TE gap above band 2 of a square photonic crystal of round holes, with plane group p4mm

Light in the plane of an infinite crystal obeys −∇·(∇H/ε) = (2πν)² H, for the field perpendicular to the plane, where ν is 1 over the vacuum wavelength. The cell is spanned by perpendicular vectors of length 1. With centres in fractional coordinates, ε = 1 in a disc of radius 0.17 centred at (0, 0); ε = 1 in a disc of radius 0.34 centred at (1/2, 1/2); and ε = 12 elsewhere. Bound max ν₂(k) and min ν₃(k) over the Brillouin zone.

Bounds, including that on |k|, are rounded outwards (lower ones down, upper ones up). So are the percentages that bound gap/midgap, which come from the printed bounds on ν.

Wave vectors are listed in the reciprocal basis, so exp(2πi G·r) is periodic for integers G = (h, j), and |G|² = h² + j². The discs fill f = π×0.17² ≈ 0.09079 and π×0.34² ≈ 0.3632 of the cell. So 1/ε has mean 0.4995 and Fourier coefficients (11/12) × Σ f F S, where F = 2J₁(x)/x at x = 2π|G| × radius, and S is the mean of exp(−2πi G·r) over the centres. These are the first few, with each entry calculated from unrounded values:

G | G² | x | F | S | coefficient
(1, 0) | 1 | 1.07, 2.14 | 0.864, 0.528 | 1, −1 | −0.1040
(1, 1) | 2 | 1.51, 3.02 | 0.741, 0.219 | 1, 1 | 0.1346
(2, 0) | 4 | 2.14, 4.27 | 0.528, −0.076 | 1, 1 | 0.0186
(2, 1) | 5 | 2.39, 4.78 | 0.438, −0.123 | 1, −1 | 0.0774
(2, 2) | 8 | 3.02, 6.04 | 0.219, −0.089 | 1, 1 | −0.0113
(3, 0) | 9 | 3.20, 6.41 | 0.162, −0.056 | 1, −1 | 0.0321
(3, 1) | 10 | 3.38, 6.76 | 0.112, −0.023 | 1, 1 | 0.0015

Write [g] for a function's matrix in the kept plane waves. Ritz's method, with [1/ε], gives upper bounds. By Cauchy–Schwarz, multiplication by a positive g is at least the operator that is [1/g]⁻¹ on those waves and 0 on the rest. Apply that to g = 1/ε − 1/c, with a constant c > 12. The omitted waves then decouple and see ε = c. So replacing [1/ε] by 1/c + [1/g]⁻¹ gives lower bounds, so long as each omitted wave has |k + G|² ≥ cν².

For example, at k = (1/2, 0) keep the two waves with |k + G|² = 0.25, the next having 1.25. The better standing wave puts 0.4540 − 0.1134 of its squared gradient in the discs, so ν₁² ≤ 0.25×(0.3406/1 + 0.6594/12), or ν₁ ≤ 0.315. For ν = 0.167, c ≈ 44.82, and the replacement's smaller eigenvalue is 1/c + 1/(0.3406×1.0228 + 0.6594×16.388) ≈ 0.1120, at least ν²/|k|² ≈ 0.1116. So ν₁ ≥ 0.167 there.

Symmetry and time reversal leave 1/8 of the zone, a triangle with corners Γ = (0, 0), X = (1/2, 0) and M = (1/2, 1/2). There |k| ≤ 0.7072, so c = (least omitted |G| − 0.7072)²/0.47², rounded down, serves up to ν = 0.47. The usual inverse rule, [ε]⁻¹, is the limit c → ∞, which has no such guarantee. Where a coarse search puts the edges:

waves | next G² | c | ν₂ at Γ | ν₃ at M | ν₃ by the inverse rule | time
21 | 8 | 20.3 | [0.331, 0.526] | [0.350, 0.525] | 0.387 | 6 ms
61 | 20 | 64.1 | [0.345, 0.385] | [0.385, 0.452] | 0.389 | 9 ms
193 | 64 | 240 | [0.346, 0.364] | [0.391, 0.424] | 0.392 | 50 ms
593 | 193 | 787 | [0.3468, 0.3554] | [0.393, 0.411] | 0.394 | 0.5 s

With 593 waves, the symmetry points and corners have:

k | vacuum ν² | ν₂ | ν₃
Γ | 0, 1 (×4) | [0.346, 0.356] | [0.428, 0.448]
X | 1/4 (×2), 5/4 (×4) | [0.244, 0.252] | [0.439, 0.456]
M | 1/2 (×4) | [0.261, 0.270] | [0.393, 0.411]

The quadratic form is convex in k. So on a triangle, the top Ritz value in the centre's two lowest states is greatest at a corner, and bounds ν₂ from above. Five triangles give ν₂ ≤ 0.368:

corners | its ν there
Γ, (1/8, 0), (1/8, 1/8) | 0.368, 0.351, 0.350
(1/8, 0), (1/4, 0), (1/8, 1/8) | 0.350, 0.329, 0.351
(1/8, 1/8), (1/4, 0), (1/4, 1/4) | 0.347, 0.340, 0.321
(1/4, 0), X, (1/4, 1/4) | 0.329, 0.277, 0.344
(1/4, 1/4), X, M | 0.331, 0.308, 0.331

For ν₃, take the lower-bound form, replace it by its tangent in k at the centre, and add a large penalty, of rank two, on its own two lowest states there. The least eigenvalue is then at most ν₃², and concave in k, so it's least at a corner. Five triangles give ν₃ ≥ 0.384:

corners | its ν there
Γ, X, (1/4, 1/4) | 0.412, 0.411, 0.395
(1/4, 1/4), X, (1/2, 1/4) | 0.384, 0.431, 0.409
(1/4, 1/4), (1/2, 1/4), (3/8, 3/8) | 0.402, 0.403, 0.393
(3/8, 3/8), (1/2, 1/4), (1/2, 3/8) | 0.389, 0.410, 0.397
(3/8, 3/8), (1/2, 3/8), M | 0.395, 0.396, 0.384

Now bisect the worst cell repeatedly, each half keeping its parent's bound if that is better.

triangles | max ν₂ ≤ | min ν₃ ≥ | gap/midgap ≥ | time
1 + 1 | 0.466 | 0.280 | not proved | 0.3 s
5 + 5 | 0.368 | 0.384 | 4.2% | 2.0 s
20 + 20 | 0.356 | 0.393 | 9.8% | 7.8 s

So 0.356 < ν < 0.393 has no TE mode. Conversely ν₂ ≥ 0.3468 at Γ and ν₃ ≤ 0.411 at M, which encloses both edges and limits the ratio to 17.0%. Before rounding, the cutoff's uncertainty in those two levels makes up nearly all of the enclosures' combined width. Those two Ritz states hold 94% and 65% of their electric energy where ε = 12.

With 293 waves and other sizes:

radius | max ν₂ | min ν₃
0.14, 0.31 | [0.327, 0.336] | [0.345, 0.365]
0.16, 0.33 | [0.339, 0.350] | [0.375, 0.400]
0.18, 0.35 | [0.355, 0.372] | [0.410, 0.438]
0.2, 0.37 | [0.378, 0.400] | [0.451, 0.483]

Raising ε anywhere lowers every frequency, so 0.372 < ν < 0.375 stays free of TE modes even if each radius errs independently by up to 0.01.